Lowest energy at 4 flux quanta per cell in a hexagonal lattice with plane group p6mm

A spinless charge in the infinite plane has H = (−i∇ − A)² + V, with

V = −0.1 C₁
C₁ = cos x + cos y + cos(x − y)

The coordinates are the phases bᵢ·r of the cell's reciprocal basis, so ∇² = ∂x² + ∂x∂y + ∂y², with energies in units of ħ²b₁²/2m. Reciprocal vectors G = (h, j) have integer entries, and |G|² = h² + hj + j². Lengths are in units of 1/b₁. The field B = curl A is uniform, and B times the cell's area is 2π × 4. Bound the bottom E₀ of the spectrum.

Bounds are rounded outwards (lower ones down, upper ones up) unless marked ≈, and the factors exp(−X/2) and √(1 − exp(−X)) below are rounded up. Percentages come from the printed numbers.

The cell's area is 4π²/√0.75, so B ≈ 0.551328895, and without V the Landau levels are (2n + 1)B. Term by term, V ≥ v = −(0.1×3) = −0.3. Hence E₀ ≥ B + v ≥ 0.251. By the diamagnetic inequality, E₀ is also at least its value with no field, which plane waves put above −0.017. To mix the two, let K = (−i∇ − A)² ≥ B and write H = 0.9K + (0.1K + V). The bracket is at least the bottom of −0.1∇² + V, which plane waves put above −0.141. So E₀ ≥ 0.9B − 0.141 ≥ 0.355, better than either.

Let P project on the lowest Landau level. It turns a wave exp(iG·r) into exp(−X/2) times a unitary, with X = |G|²/2B. These are the waves of V and V²:

wave | G² | sum of coefficients' sizes ≤ | X | exp(−X/2) ≤
C₁ | 1 | 3 | 0.907 | 0.636
C₂ = cos(2x − y) + cos(x − 2y) + cos(x + y) | 3 | 3 | 2.72 | 0.257
C₃ = cos 2x + cos 2y + cos(2x − 2y) | 4 | 3 | 3.628 | 0.164

So ‖PVP‖ ≤ 0.3×0.636 = 0.1908. Each wave leaks out of the level with amplitude √(1 − exp(−X)), so the squared coupling to higher levels is at most (0.3×0.773)² ≤ 0.0538. It's also at most ‖PV²P‖, and
V² = 0.015 + 0.01 C₁ + 0.01 C₂ + 0.005 C₃
makes that at most 0.015 + 0.03×0.636 + 0.03×0.257 + 0.015×0.164 ≤ 0.0443. The two blocks of H are at least B − 0.1908 ≥ 0.3605 and 3B + v ≥ 1.3539. The 2×2 matrix with that diagonal and squared coupling 0.0443 gives E₀ ≥ 0.317, which is no improvement. From above, the level's Gaussian state damps each wave by exp(−X). Centred at (0, 0)π, where C₁ ≈ 3.00, it gives E₀ ≤ 0.431.

The unitaries for (1, 0) and (0, 1) commute up to exp(±2πi × 1/4), so they reduce to 4×4 clock and shift matrices, times phases exp(iθ₁) and exp(iθ₂). Now let P keep N levels. At each θ, Ritz's method gives an upper bound. Any E < (2N + 1)B + v is a lower one if no eigenvalue falls below it on subtracting [PV²P − (PVP)²]/[(2N + 1)B + v − E] (Schur). The best state's energy is stationary in θ, so a grid of half-spacing δ misses it by at most ½Σ|V(G)|(|h| + |j|)²δ² ≈ 0.300δ², an allowance that the lower bounds include.

N | (2N + 1)B + v | E₀ ≥ | E₀ ≤ | width/(B − E₀) | allowance for θ | time
1 | 1.35 | 0.413 | 0.429 | 12% | 6.3×10⁻⁵ | 0.3 s
2 | 2.46 | 0.4175 | 0.4197 | 1.6% | 7.1×10⁻⁶ | 0.5 s
4 | 4.66 | 0.417842 | 0.417893 | 0.038% | 7.1×10⁻⁶ | 0.7 s
8 | 9.07 | 0.4178455 | 0.4178527 | 0.0054% | 7.1×10⁻⁶ | 1.4 s

So 0.4178455 ≤ E₀ ≤ 0.4178527, and the lattice lowers the energy by between 0.1334761 and 0.1334834. The lowest level's upper bound alone finds 92% of the proved 0.1334761. At other fields:

flux quanta | B | E₀ | B − E₀
0 | 0 | [−0.017, −0.016] | [0.016, 0.017]
2 | 0.2757 | [0.190, 0.192] | [0.083, 0.086]
4 | 0.551328895 | [0.4178455, 0.4178527] | [0.1334761, 0.1334834]
8 | 1.1027 | [0.908, 0.909] | [0.193, 0.195]